Anisotropic intensity-dependent Rabi model: lowest level of a sector

A doublet (σz = ±1, σ₊ = σ₋† = |↑⟩⟨↓|) couples to an untruncated oscillator a. In units of a's quantum,
H = a†a + 0.5σz + 0.1(a√(a†a)σ₊ + √(a†a)a†σ₋) + 0.3(√(a†a)a†σ₊ + a√(a†a)σ₋).
Enclose the lowest energy E among the states that H connects to |0,↓⟩ (no quanta).

Bounds are rounded outwards (lower ones down, upper ones up). Gaps, misses and percentage errors come from the printed numbers.

a√(a†a)σ₊ annihilates |0,↓⟩, and √(a†a)a†σ₊ and √(a†a)a†σ₋ alternately generate |0,↓⟩, |1,↑⟩, |2,↓⟩, |3,↑⟩, |4,↓⟩, …. In this chain d(n) = ⟨n|H|n⟩ and β(n) = ⟨n−1|H|n⟩², counting sites from 0.
|2j,↓⟩: d(2j) = 2j − 0.5, β(2j) = 0.01(2j)².
|2j+1,↑⟩: d(2j+1) = (2j+1) + 0.5 = 2j + 1.5, β(2j+1) = 0.09(2j+1)².
Thus d = −0.5, 1.5, 1.5, 3.5, 3.5, 5.5, 5.5, 7.5, … and β = 0, 0.09, 0.04, 0.81, 0.16, 2.25, 0.36, 4.41, ….

For any weight q > 0, a link can lower the energy by at most qψ(n)² + (β/q)ψ(n−1)², by a completed square. So H ≥ diag R, with R(n) = d(n) − q(n) − β(n+1)/q(n+1) and q(0) = 0. The weights q(2j) = 0.1(2j) and q(2j+1) = 0.9(2j+1) give
R(2j) = 2j − 0.5 − 0.1(2j) − 0.1(2j+1) = 1.6j − 0.6,
R(2j+1) = 2j + 1.5 − 0.9(2j+1) − 0.1(2j+2) = 0.4.
So R = −0.6, 0.4, 1, 0.4, 2.6, … and E ≥ R(0) = −0.6.

Now keep sites 0 to 3 exact. For the tail, q(2j) = 0.8(2j) and q(2j+1) = 0.8(2j+1) give
R(2j) = 2j − 0.5 − 0.8(2j) − 0.1125(2j+1) = 0.175j − 0.6125,
R(2j+1) = 2j + 1.5 − 0.8(2j+1) − 0.0125(2j+2) = 0.375j + 0.675.
Beyond site 3, R(n) ≥ R(4) = −0.2625 ≥ x = −0.5446, so there the pivots of H − x, eliminated inwards by p(n) = d(n) − x − β(n+1)/p(n+1), are at least q(n). From q(4) = 3.2, rounding down:
p(3): 4.0446 − 0.16/3.2 → 3.9946
p(2): 2.0446 − 0.81/3.9946 → 1.8418
p(1): 2.0446 − 0.04/1.8418 → 2.0228
p(0): 0.0446 − 0.09/2.0228 → 0.0001
All are positive, so E ≥ −0.5446. The state ψ = (100, −15, 2) has Σψ² = 10229 and Σdψ² = −5000 + 337.5 + 6 = −4656.5, and the links subtract 2(1500√0.09 + 30√0.04) ≥ 912, so ⟨H⟩ ≤ (−4656.5 − 912)/10229 ≤ −0.5443.

The coupling lowers the level by S = d(0) − E ≈ 0.0445. Each row is a separate certificate, whose pivots keep more digits than the worked ones.
last site kept | lower (pivots) | upper (chain cut there) | gap/S | time
1 | −0.54457 | −0.54403 | 0.012 | 3 ms
2 | −0.544531 | −0.544447 | 0.0019 | 4 ms
3 | −0.54449335 | −0.54449270 | 1.5e-5 | 4 ms
4 | −0.544493293 | −0.544493210 | 1.9e-6 | 4 ms

The bound −0.6 misses by 125% of S, of which 40% is ⟨R⟩ − R(0) and 60% the dropped squares. Uncertified, ⟨a†a⟩ ≈ 0.0221 and ⟨σz⟩ ≈ −0.957.

Second-order perturbation theory about site 0 gives −0.5 − 0.09/2 ≈ −0.545000, which is too low by 1.1% of S. Fourth order adds (0.09/2²)(0.09/2 − 0.04/2) ≈ 0.000563, and the sum, −0.544437, is too high by 0.13% of S. Without the odd links (rotating-wave approximation) the lowest level is the unpaired |0,↓⟩, at −0.5, which is too high by 100% of S.

With the couplings scaled by λ, new round weights, and the miss and S taken from each row's upper bound:
λ | bound from the least R | E | its miss/S
0.25 | −0.50625 | [−0.50282, −0.50281] | 122%
0.5 | −0.5250 | [−0.5113, −0.5112] | 123%
1.5 | −0.7250 | [−0.5991, −0.5990] | 127%
2 | −0.900 | [−0.676, −0.675] | 129%